Ground-state energy in 3 dimensions of matter with the Riesz repulsion 1/r¹²

Identical classical particles lie in 3 dimensions at mean density 1, with the pair energy v(r) = 1/r¹². Bound e₀, the infimum of the energy per particle e over all periodic configurations, with any cell and any number of particles in it.

Bounds are rounded outwards (lower ones down, upper ones up). Gaps come from the printed bounds, and shares of the slack are rounded so that they add up.

The potential is a mixture of Gaussians, v = ∫ exp(−τr²) dμ with dμ = τ⁵ dτ/Γ(6). Each is positive and has a positive transform, so it contributes at least the larger of 0 and [(π/τ)^(3/2) − 1]/2. So split v at τ = π into the narrow part s = Γ(6, πr²)/(Γ(6) r¹²) and the wide part w, with ŵ(k) = ∫₀^π (π/τ)^(3/2) exp(−π²k²/τ) dμ. Poisson summation gives
e = b + ½ Σ n s(r) + ½ Σ m ŵ(k),
where n is the mean number of partners at distance r, m ≥ 0 is the Bragg intensity at |k| > 0 (1 for each reciprocal vector of a lattice), and transforms use exp(−2πik·x). Both sums are nonnegative, as in Onsager's argument, so e₀ ≥ b = [ŵ(0) − w(0)]/2 ≈ (1.78035 − 1.335263)/2, which rounds down to 0.222543.

Crystals, with both sums taken over all shells and their tails bounded:
crystal | first two r (n) | ½ Σ n s | first two k (m) | ½ Σ m ŵ | e, at most
fcc | 1.122 (12), 1.587 (6) | 1.18988 | 1.091 (8), 1.26 (6) | 0.10406 | 1.51649
ideal hcp | 1.122 (12), 1.587 (6) | 1.18989 | 1.029 (1.5), 1.091 (2) | 0.10410 | 1.51654
bcc | 1.091 (8), 1.26 (6) | 1.27420 | 1.122 (12), 1.587 (6) | 0.10355 | 1.60030
A15 | 1 (1.5), 1.118 (6) | 1.47809 | 1 (1.5), 1.118 (6) | 0.10783 | 1.80847
simple cubic | 1 (6), 1.414 (12) | 2.74156 | 1 (6), 1.414 (12) | 0.13697 | 3.10108
diamond | 0.866 (4), 1.414 (12) | 10.90495 | 0.866 (4), 1.414 (12) | 0.21911 | 11.34661

The sums can't both be small. For any radial Schwartz function g, Σ n g(r) − Σ m ĝ(k) = ĝ(0) − g(0), so g ≤ s and ĝ ≥ −ŵ give Cohn and Kumar's bound e₀ ≥ b + [ĝ(0) − g(0)]/2. One shell, the same in r and k, satisfies this identity for every cubic in x = πr² times e⁻ˣ if 8x² − 42x + 35 = 0 and n = m = eˣ/((4/3)x − 1). The larger root is x = 4.211, so r = 1.1578 and n = 14.61. A cubic can thus gain at most (14.61/2)(0.1295 + 0.01292), which rounds up to 1.05. With x = πr² and y = πk², the transform takes x, x², x³ times e⁻ˣ to 1.5 − y, 3.75 − 5y + y², 13.125 − 26.25y + 10.5y² − y³ times e⁻ʸ. So
g = (6.13 + 1.16x + 1.15x² − 0.304x³) e⁻ˣ has
ĝ = (8.1925 + 1.07y − 2.042y² + 0.304y³) e⁻ʸ.
Interval arithmetic proves both inequalities for this pair, which gains 1.03125: e₀ ≥ 1.25.

Optimized polynomials, verified in the same way. Gaps are relative to the upper bound. The shells (uncertified) are the first with a weight over 0.001 in the relaxed optimum, the cheapest n, m ≥ 0 that obey Poisson's formula to that degree. No configuration need have them.
degree | r (n) | k (m) | lower bound | gap | seconds
3 | 1.158 (14.6) | 1.158 (14.6) | 1.263 | 17% | 0.04
7 | 1.144 (13.5), 1.918 (33.5) | 1.144 (13.5), 1.918 (33.5) | 1.358 | 10% | 0.07
11 | 1.142 (13.4), 1.886 (27.8) | 1.142 (13.4), 1.886 (27.8) | 1.366 | 9.9% | 0.1
19 | 1.142 (13.4), 1.871 (25) | 1.142 (13.4), 1.871 (25) | 1.369 | 9.7% | 0.2
31 | 1.142 (13.4), 1.871 (24.9) | 1.142 (13.4), 1.871 (24.9) | 1.37006 | 9.7% | 0.2
So 1.37006 ≤ e₀ ≤ 1.51649.

On the fcc crystal, the slack n (s − g)/2 or m (ŵ + ĝ)/2 of the last g is shared as 10.3% at r = 1.122, 31.9% at r = 1.587, 1.1% at r = 1.944, 19.9% at k = 1.091, 32.2% at k = 1.26, 2.5% at k = 1.782 and 2.1% farther out.

With the g of degree 31, Σ n (s − g) is at most twice the gap of 0.14643 in any configuration at least as good as the best crystal here. For r ≤ 0.9, s − g ≥ 2.2, so a particle averages at most 0.14 partners there, where an ideal gas has 3.1.